A particle in a convex hexagon

The vertices are A(0, 0), B(3, 0), C(6, 1), D(8, 8), E(4, 8) and F(0, 1). Bound the lowest eigenvalue λ of the continuum −∇² with hard walls.

Bounds are rounded outwards (lower ones down, upper ones up), and mean energies are rounded up. Gaps and errors come from the printed bounds.

Each side has a linear function d that vanishes on it, and a point's distance from it is d/|∇d|.

side | function | length | value at (4, 3) | length/distance
AB | d₁ = y | 3 | 3 | 1
BC | d₂ = 3y + 3 − x | √10 | 8 | 5/4
CD | d₃ = 2y + 40 − 7x | √53 | 18 | 53/18
DE | d₄ = 8 − y | 4 | 5 | 4/5
EF | d₅ = 7x + 4 − 4y | √65 | 20 | 13/4
FA | d₆ = x | 1 | 4 | 1/4

The area is S = 39.5, the perimeter P = 26.505, and the last column adds up to Q = 9.4944. As 14d₂ + 17d₃ + 19d₅ = 798, the inradius is R ≤ 798/(14√10 + 17√53 + 19√65) ≤ 2.485. With j = 2.4048255… the first zero of J₀, the classical inequalities for convex regions give:

name | inequality | bound
Hersch | λ ≥ (π/2R)² | 0.3995
Makai | λ ≥ (πP/4S)² | 0.2777
Faber–Krahn | λ ≥ πj²/S | 0.4599
Pólya–Szegő | λ ≤ j²Q/2S | 0.6951
Pólya | λ ≤ (πP/2S)² | 1.111

Next, |∇ψ|² = (1/10)(∂xψ + 3∂yψ)² + (1/10)(3∂xψ − ∂yψ)². The longest chords in these directions are (8/3)×(1, 3) (between E and (4/3, 0)) and (42/25)×(3, −1) (between C and (24/25, 67/25)). On a chord t×v, the squared derivative along v costs at least π²/t², so λ ≥ π²(9/640 + 125/3528) ≥ 0.4884.

Barta's bound is the infimum of −∇²φ/φ for a positive φ. With φ = d₁^0.8 d₂^0.1 d₃^0.9 d₄^0.6 d₅^0.7 d₆^0.3 that ratio is

0.16/d₁² + 0.9/d₂² + 4.77/d₃² + 0.24/d₄² + 13.65/d₅² + 0.21/d₆² − 0.48/(d₁d₂) − 2.88/(d₁d₃) + 0.96/(d₁d₄) + 4.48/(d₁d₅) − 2.34/(d₂d₃) + 0.36/(d₂d₄) + 2.66/(d₂d₅) + 0.06/(d₂d₆) + 2.16/(d₃d₄) + 71.82/(d₃d₅) + 3.78/(d₃d₆) − 3.36/(d₄d₅) − 2.94/(d₅d₆).

Exact Bernstein coefficients on 17 triangles show it to be at least 0.382. At (4.2, 2.8), where d = (2.8, 7.2, 16.2, 5.2, 22.2, 4.2), it is 0.3836. This bound is below Faber–Krahn's.

Crouzeix–Raviart elements prove λ₂ ≥ 1.04, so Temple's bound is mean − variance/(1.04 − mean). The trial states are d₁d₂d₃d₄d₅d₆ times a polynomial. The mean energy and variance below belong to the polynomial that is best for Temple, and Rayleigh's upper bound has its own.

degree | terms | mean | variance | Temple | Rayleigh | gap/Rayleigh | time
0 | 1 | 0.7084 | 0.17407 | 0.1834 | 0.7084 | 74% | 8 ms
1 | 3 | 0.63792 | 0.0666 | 0.4722 | 0.6269 | 25% | 10 ms
2 | 6 | 0.6914 | 0.05513 | 0.5332 | 0.6130 | 13% | 10 ms
4 | 15 | 0.6915 | 0.04487 | 0.5627 | 0.6050 | 7.0% | 20 ms
6 | 28 | 0.6902 | 0.04019 | 0.5753 | 0.6026 | 4.5% | 30 ms
8 | 45 | 0.6875 | 0.0369 | 0.5828 | 0.60178 | 3.2% | 60 ms

Lehmann–Goerisch with 721 quintic finite-element functions gives 0.6011120 ≤ λ ≤ 0.6011129. Measured from the latter, Temple's error at degree 8 is about 27 times Rayleigh's. At B, with 161.6°, ψ grows as r^1.11, but these polynomials as r².